Bazley against Temple for masses 1/2, 1 and 10 and charges −3/2, −1 and 3

In the 3D continuum (ħ = 1), three particles with masses 1/2, 1 and 10 and charges −3/2, −1 and 3 have
H = p₁² + p₂²/2 + p₃²/20 + 3/(2r₁₂) − 9/(2r₁₃) − 3/r₂₃.
E is the bottom of the spectrum at zero total momentum.

Final and intermediate bounds are rounded outwards (lower ones down, upper ones up), with the masses around a fixed centre rounded up. Gaps come from the printed bounds.

1. Bazley's projection. Since p₃² = (p₁ + p₂)² = −p₁²/3 + p₂²/4 + (3/4)((4/3)p₁ + p₂)², the kinetic energy is at least that of masses 0.509 and 0.976 around a fixed centre. Without 3/(2r₁₂) the ground state is exp(−2.2905r₁₃ − 2.928r₂₃), at −5.153625 − 4.392 = −9.545625, and the next level is 3.294 higher. That alone gives E ≥ −9.546. The bare ground state has ⟨r₁₂⟩ = 3/4.581 + 3/5.856 − (3·2.2905² + 7·2.2905·2.928 + 3·2.928²)/(2·5.2185³) ≤ 0.8562, so by Cauchy–Schwarz 3/(2r₁₂) is at least (3/2)/0.8562 times its projector. That lifts this one state and leaves the next level where it is.
E ≥ −9.545625 + min((3/2)/0.8562, 3.294) ≥ −7.794. It also shows that H's second level is at least −6.252.

2. Unscreened exponents. For ψ = exp(−2.14r₁₃ − 2.73r₂₃),
Hψ/ψ = −8.907675 − 0.006/r₁₃ + 0.003/r₂₃ + 3/(2r₁₂) − 0.58422·cos θ, with θ the angle at 3.
1/r₁₃ has mean and standard deviation 2.14, and 1/r₂₃ has 2.73; cos θ has mean 0 and variance 1/3. These are independent. Particle 2's cloud has the potential 1/r − (2.73 + 1/r)e^(−5.46r), and ⟨1/r₁₂²⟩ = ∫k dk/((1 + k²/18.3184)(1 + k²/29.8116))².
⟨1/r₁₂⟩ = 2.14·2.73·(2.14² + 3·2.14·2.73 + 2.73²)/4.87³ ≈ 1.495136
⟨1/r₁₂²⟩ = 2·5.8422²·12.0325/2.8733² − 8·5.8422⁴·ln(2.73/2.14)/2.8733³ ≈ 3.826346, so Var(1/r₁₂) ≈ 1.5909
⟨1/(r₁₂r₁₃)⟩ = 2.14²·2.73·7.6/4.87² ≈ 4.006322, so their covariance is about 0.80673
⟨1/(r₁₂r₂₃)⟩ = 2.73²·2.14·7.01/4.87² ≈ 4.714104, so their covariance is about 0.63238
⟨cos θ/r₁₂⟩ = 5.8422²/4.87³ ≈ 0.29551
H's mean is −8.907675 − 0.006·2.14 + 0.003·2.73 + (3/2)·1.495136, between −6.670 and −6.669, so E ≤ −6.669. Its variance, about (0.006·2.14)² + (0.003·2.73)² + 0.58422²/3 + (9/4)·1.5909 − 0.018·0.80673 + 0.009·0.63238 − 1.75266·0.29551, is at most 3.167.
Temple's inequality, mean − variance/(second level − mean), gives E ≥ −6.670 − 3.167/(6.669 − 6.252) ≥ −14.265.

3. Screened exponents. For ψ = exp(−1.8r₁₃ − 2.4r₂₃),
Hψ/ψ = −6.57 − 0.72/r₁₃ − 0.36/r₂₃ + 3/(2r₁₂) − 0.432·cos θ.
1/r₁₃ has mean and standard deviation 1.8, and 1/r₂₃ has 2.4.
⟨1/r₁₂⟩ = 1.8·2.4·(1.8² + 3·1.8·2.4 + 2.4²)/4.2³ ≈ 1.280466
⟨1/r₁₂²⟩ = 2·4.32²·9/2.52² − 8·4.32⁴·ln(2.4/1.8)/2.52³ ≈ 2.809675, so Var(1/r₁₂) ≈ 1.1701
⟨1/(r₁₂r₁₃)⟩ = 1.8²·2.4·6.6/4.2² ≈ 2.909388, so their covariance is about 0.60455
⟨1/(r₁₂r₂₃)⟩ = 2.4²·1.8·6/4.2² ≈ 3.526531, so their covariance is about 0.45341
⟨cos θ/r₁₂⟩ = 4.32²/4.2³ ≈ 0.25190
H's mean is −6.57 − 0.72·1.8 − 0.36·2.4 + (3/2)·1.280466, between −6.810 and −6.809, so E ≤ −6.809. Its variance, about (0.72·1.8)² + (0.36·2.4)² + 0.432²/3 + (9/4)·1.1701 − 2.16·0.60455 − 1.08·0.45341 − 1.296·0.25190, is at most 3.000.
Temple's inequality gives E ≥ −6.810 − 3.000/(6.809 − 6.252) ≥ −12.196.

4. Retuned exponents, aimed at Temple's bound. For ψ = exp(−1.94r₁₃ − 2.55r₂₃),
Hψ/ψ = −7.528155 − 0.426/r₁₃ − 0.195/r₂₃ + 3/(2r₁₂) − 0.4947·cos θ.
1/r₁₃ has mean and standard deviation 1.94, and 1/r₂₃ has 2.55.
⟨1/r₁₂⟩ = 1.94·2.55·(1.94² + 3·1.94·2.55 + 2.55²)/4.49³ ≈ 1.372143
⟨1/r₁₂²⟩ = 2·4.947²·10.2661/2.7389² − 8·4.947⁴·ln(2.55/1.94)/2.7389³ ≈ 3.225147, so Var(1/r₁₂) ≈ 1.3424
⟨1/(r₁₂r₁₃)⟩ = 1.94²·2.55·7.04/4.49² ≈ 3.351380, so their covariance is about 0.68942
⟨1/(r₁₂r₂₃)⟩ = 2.55²·1.94·6.43/4.49² ≈ 4.023466, so their covariance is about 0.52450
⟨cos θ/r₁₂⟩ = 4.947²/4.49³ ≈ 0.27036
H's mean is −7.528155 − 0.426·1.94 − 0.195·2.55 + (3/2)·1.372143, between −6.794 and −6.793, so E ≤ −6.793. Its variance, about (0.426·1.94)² + (0.195·2.55)² + 0.4947²/3 + (9/4)·1.3424 − 1.278·0.68942 − 0.585·0.52450 − 1.4841·0.27036, is at most 2.444.
Temple's inequality gives E ≥ −6.794 − 2.444/(6.793 − 6.252) ≥ −11.312.

Result: −7.794 ≤ E ≤ −6.809. Relative to the trial state's total binding, 6.809, the gaps are 40.2% (no repulsion), 14.5% (Bazley), 110% (Temple, unscreened exponents), 79.1% (Temple, screened exponents) and 66.1% (Temple, retuned exponents). A large basis gives −6.874 (uncertified), 0.92 above the lower bound and 0.065 below the upper. By Eckart's inequality, the ground state's weight in exp(−1.8r₁₃ − 2.4r₂₃) is at least (6.809 − 6.252)/(7.794 − 6.252) ≥ 0.36.

Second case. Three particles with masses 1/2, 1 and 10 and charges −3/2, −1 and 4 have
H = p₁² + p₂²/2 + p₃²/20 + 3/(2r₁₂) − 6/r₁₃ − 4/r₂₃.

1. Bazley's projection. Since p₃² = (p₁ + p₂)² = −p₁²/3 + p₂²/4 + (3/4)((4/3)p₁ + p₂)², the kinetic energy is at least that of masses 0.509 and 0.976 around a fixed centre. Without 3/(2r₁₂) the ground state is exp(−3.054r₁₃ − 3.904r₂₃), at −9.162 − 7.808 = −16.97, and the next level is 5.856 higher. That alone gives E ≥ −16.97. The bare ground state has ⟨r₁₂⟩ = 3/6.108 + 3/7.808 − (3·3.054² + 7·3.054·3.904 + 3·3.904²)/(2·6.958³) ≤ 0.6422, so by Cauchy–Schwarz 3/(2r₁₂) is at least (3/2)/0.6422 times its projector.
E ≥ −16.97 + min((3/2)/0.6422, 5.856) ≥ −14.635. It also shows that H's second level is at least −11.114.

2. Unscreened exponents. For ψ = exp(−2.86r₁₃ − 3.64r₂₃),
Hψ/ψ = −15.87586 + 0.006/r₁₃ + 0.004/r₂₃ + 3/(2r₁₂) − 1.04104·cos θ, with θ the angle at 3.
1/r₁₃ has mean and standard deviation 2.86, and 1/r₂₃ has 3.64; cos θ has mean 0 and variance 1/3. These are independent. Particle 2's cloud has the potential 1/r − (3.64 + 1/r)e^(−7.28r), and ⟨1/r₁₂²⟩ = ∫k dk/((1 + k²/32.7184)(1 + k²/52.9984))².
⟨1/r₁₂⟩ = 2.86·3.64·(2.86² + 3·2.86·3.64 + 3.64²)/6.5³ ≈ 1.996234
⟨1/r₁₂²⟩ = 2·10.4104²·21.4292/5.07² − 8·10.4104⁴·ln(3.64/2.86)/5.07³ ≈ 6.820586, so Var(1/r₁₂) ≈ 2.8356
⟨1/(r₁₂r₁₃)⟩ = 2.86²·3.64·10.14/6.5² ≈ 7.145699, so their covariance is about 1.4365
⟨1/(r₁₂r₂₃)⟩ = 3.64²·2.86·9.36/6.5² ≈ 8.394947, so their covariance is about 1.1287
⟨cos θ/r₁₂⟩ = 10.4104²/6.5³ ≈ 0.39463
H's mean is −15.87586 + 0.006·2.86 + 0.004·3.64 + (3/2)·1.996234, between −12.850 and −12.849, so E ≤ −12.849. Its variance, about (0.006·2.86)² + (0.004·3.64)² + 1.04104²/3 + (9/4)·2.8356 + 0.018·1.4365 + 0.012·1.1287 − 3.12312·0.39463, is at most 5.549.
Temple's inequality, mean − variance/(second level − mean), gives E ≥ −12.850 − 5.549/(12.849 − 11.114) ≥ −16.049.

3. Screened exponents. For ψ = exp(−2.6r₁₃ − 3.3r₂₃),
Hψ/ψ = −13.0875 − 0.54/r₁₃ − 0.37/r₂₃ + 3/(2r₁₂) − 0.858·cos θ.
1/r₁₃ has mean and standard deviation 2.6, and 1/r₂₃ has 3.3.
⟨1/r₁₂⟩ = 2.6·3.3·(2.6² + 3·2.6·3.3 + 3.3²)/5.9³ ≈ 1.81268
⟨1/r₁₂²⟩ = 2·8.58²·17.65/4.13² − 8·8.58⁴·ln(3.3/2.6)/4.13³ ≈ 5.62357, so Var(1/r₁₂) ≈ 2.3378
⟨1/(r₁₂r₁₃)⟩ = 2.6²·3.3·9.2/5.9² ≈ 5.89582, so their covariance is about 1.1829
⟨1/(r₁₂r₂₃)⟩ = 3.3²·2.6·8.5/5.9² ≈ 6.91379, so their covariance is about 0.93195
⟨cos θ/r₁₂⟩ = 8.58²/5.9³ ≈ 0.35844
H's mean is −13.0875 − 0.54·2.6 − 0.37·3.3 + (3/2)·1.81268, between −12.994 and −12.993, so E ≤ −12.993. Its variance, about (0.54·2.6)² + (0.37·3.3)² + 0.858²/3 + (9/4)·2.3378 − 1.62·1.1829 − 1.11·0.93195 − 2.574·0.35844, is at most 5.095.
Temple's inequality gives E ≥ −12.994 − 5.095/(12.993 − 11.114) ≥ −15.706.

4. Retuned exponents, aimed at Temple's bound. For ψ = exp(−2.7r₁₃ − 3.5r₂₃),
Hψ/ψ = −14.392 − 0.33/r₁₃ − 0.15/r₂₃ + 3/(2r₁₂) − 0.945·cos θ.
1/r₁₃ has mean and standard deviation 2.7, and 1/r₂₃ has 3.5.
⟨1/r₁₂⟩ = 2.7·3.5·(2.7² + 3·2.7·3.5 + 3.5²)/6.2³ ≈ 1.89890
⟨1/r₁₂²⟩ = 2·9.45²·19.54/4.96² − 8·9.45⁴·ln(3.5/2.7)/4.96³ ≈ 6.17443, so Var(1/r₁₂) ≈ 2.5686
⟨1/(r₁₂r₁₃)⟩ = 2.7²·3.5·9.7/6.2² ≈ 6.43849, so their covariance is about 1.3115
⟨1/(r₁₂r₂₃)⟩ = 3.5²·2.7·8.9/6.2² ≈ 7.65784, so their covariance is about 1.0117
⟨cos θ/r₁₂⟩ = 9.45²/6.2³ ≈ 0.37470
H's mean is −14.392 − 0.33·2.7 − 0.15·3.5 + (3/2)·1.89890, between −12.960 and −12.959, so E ≤ −12.959. Its variance, about (0.33·2.7)² + (0.15·3.5)² + 0.945²/3 + (9/4)·2.5686 − 0.99·1.3115 − 0.45·1.0117 − 2.835·0.37470, is at most 4.331.
Temple's inequality gives E ≥ −12.960 − 4.331/(12.959 − 11.114) ≥ −15.308.

Result: −14.635 ≤ E ≤ −12.993. Relative to the trial state's total binding, 12.993, the gaps are 30.6% (no repulsion), 12.6% (Bazley), 23.5% (Temple, unscreened exponents), 20.9% (Temple, screened exponents) and 17.8% (Temple, retuned exponents). A large basis gives −13.054 (uncertified). By Eckart's inequality, the ground state's weight in exp(−2.6r₁₃ − 3.3r₂₃) is at least (12.993 − 11.114)/(14.635 − 11.114) ≥ 0.53.